Temple's bound with a proved gap for a 16-site piece of the square lattice in the Hubbard model

The sites, with one orbital each, lie on a square grid:

     1   2
     3   4   5
 6   7   8   9  10
11  12  13  14  15
        16

The 22 nearest-neighbour bonds are 1–2, 3–4–5, 6–7–8–9–10, 11–12–13–14–15, 1–3, 2–4, 3–7, 4–8, 5–9, 6–11, 7–12, 8–13, 9–14, 10–15 and 13–16. The Hamiltonian is H = −Σ tᵢⱼhᵢⱼ + U Σ nᵢ↑nᵢ↓, where hᵢⱼ = Σσ (c†ᵢσ cⱼσ + h.c.) hops along a bond. The hopping tᵢⱼ is 0.3 on 3–4, and 1 on the other bonds, with U = 4.

With four electrons and total spin 0, this finite lattice model has 5,440 multiplets, with energies E₀ ≤ E₁ ≤ …. We bound E₀ from both sides, using only products of the Hamiltonian with vectors.

Bounds are rounded outwards: lower ones (including Temple's ρ) down, and upper ones (the mean energies) up. Differences and percentages come from the printed numbers.

Temple's inequality says that a state with mean energy m and variance σ² gives E₀ ≥ m − σ²/(ρ − m), provided that m < ρ ≤ E₁. It follows from ⟨(H − E₀)(H − ρ)⟩ ≥ 0. A Ritz value for E₁ is an upper bound, so it can't serve as ρ. But the repulsion is positive, so no level Eⱼ falls as U grows, and at U = 0 all are known. The one-electron levels are ±3.0527, ±2.1658, ±1.8906, ±1.2752, ±1.1517, ±0.7292, ±0.1479 and 0 (twice). Listing their occupations from the lowest up, the free singlets begin:

level | occupations | energy
E₀ | 22 | −10.4370
E₁ | 211 | −10.1618
E₂ | 202 | −9.8866
E₃ | 2101 | −9.5464
E₄ | 21001 | −9.4229
E₅ | 121 | −9.2749

The free E₁ gives ρ = −10.162, but at U = 4 the best trial state has m = −9.6405983, which is above it. So start from E₃ ≥ −9.547 and raise U in steps, with the start and the steps planned from the numerical low spectrum up to the final U. Eⱼ ≥ x means that at most j levels lie below x, so finding i of them in a window under x leaves at most j − i below the window, there and at all larger U. Residuals verify each value to 10⁻⁴ (0.07 s in all, without the planning).

U | known | eigenvalues found below that | conclusion
1.25 | E₃ ≥ −9.547 | −9.5542 | E₂ ≥ −9.555
3.5 | E₂ ≥ −9.555 | −9.5664 | E₁ ≥ −9.567

So ρ = −9.567 is valid at U = 4, whereas such a chain from E₂ is estimated to end near −9.90. The trial states are Lanczos vectors grown from the free ground singlet, which has Σ⟨nᵢ↑nᵢ↓⟩ = 0.0006 + 2×0.0002 + 0.0071 + 0.0053 + 0.0067 + 0.0171 + 0.0778 + 0.0361 + 0.0759 + 0.0151 + 0.0122 + 0.0337 + 0.0182 + 0.0313 + 0.0107 = 0.3482, and so m ≈ −10.4370 + 4×0.3482. The tridiagonal matrix begins with −9.04, −0.27, 1.53, 4.70, 1.21 on its diagonal and 2.10, 3.42, 6.78, 5.63 beside it. Lehmann's bound is Temple's for the vector of the same Krylov space that makes it highest. Widths are shares of the 0.597 that m gains in all.

Lanczos steps | m ≥ E₀ | σ² | ρ − m | Temple | width | Lehmann | width
0 | −9.044 | 4.43 | −0.523 | no bound | – | no bound | –
1 | −9.522 | 0.577 | −0.045 | no bound | – | no bound | –
2 | −9.5805 | 0.264 | 0.0135 | −29.2 | 3286% | −26.3 | 2801%
3 | −9.6076 | 0.0873 | 0.0406 | −11.76 | 361% | −11.17 | 262%
4 | −9.619 | 0.0488 | 0.052 | −10.56 | 158% | −10.16 | 91%
6 | −9.628 | 0.0138 | 0.061 | −9.86 | 39% | −9.74 | 19%
8 | −9.632 | 0.00820 | 0.065 | −9.76 | 21% | −9.675 | 7.2%
10 | −9.6353 | 0.00500 | 0.0683 | −9.709 | 12% | −9.656 | 3.5%
12 | −9.636 | 0.00385 | 0.069 | −9.692 | 9.4% | −9.648 | 2.0%
15 | −9.6386 | 0.00277 | 0.0716 | −9.678 | 6.6% | −9.6440 | 0.90%
20 | −9.6402 | 0.00125 | 0.0732 | −9.658 | 3.0% | −9.6419 | 0.28%
25 | −9.64059 | 0.000033 | 0.07359 | −9.64104 | 0.075% | −9.64081 | 0.037%
30 | −9.6405983 | 0.00000087 | 0.0735983 | −9.640611 | 0.0021% | −9.640604 | 0.00095%

Taking E₀ ≈ −9.6405983, after 10 steps the upper bound is off by 0.0053 and Temple's by 0.068. The inequality allows the admixed states to sit at ρ, 0.0736 above E₀, while their typical excitation energy σ²/(m − E₀) is 0.00500/0.0053 ≈ 0.94. The numerical E₁ ≈ −9.519 in place of ρ would narrow Temple's last bracket by a factor of 1.65. Temple's last bound is −9.640611, and Lehmann's best gives −9.640604 ≤ E₀ ≤ −9.6405983. This singlet is nondegenerate, with the next at least 0.0735983 higher.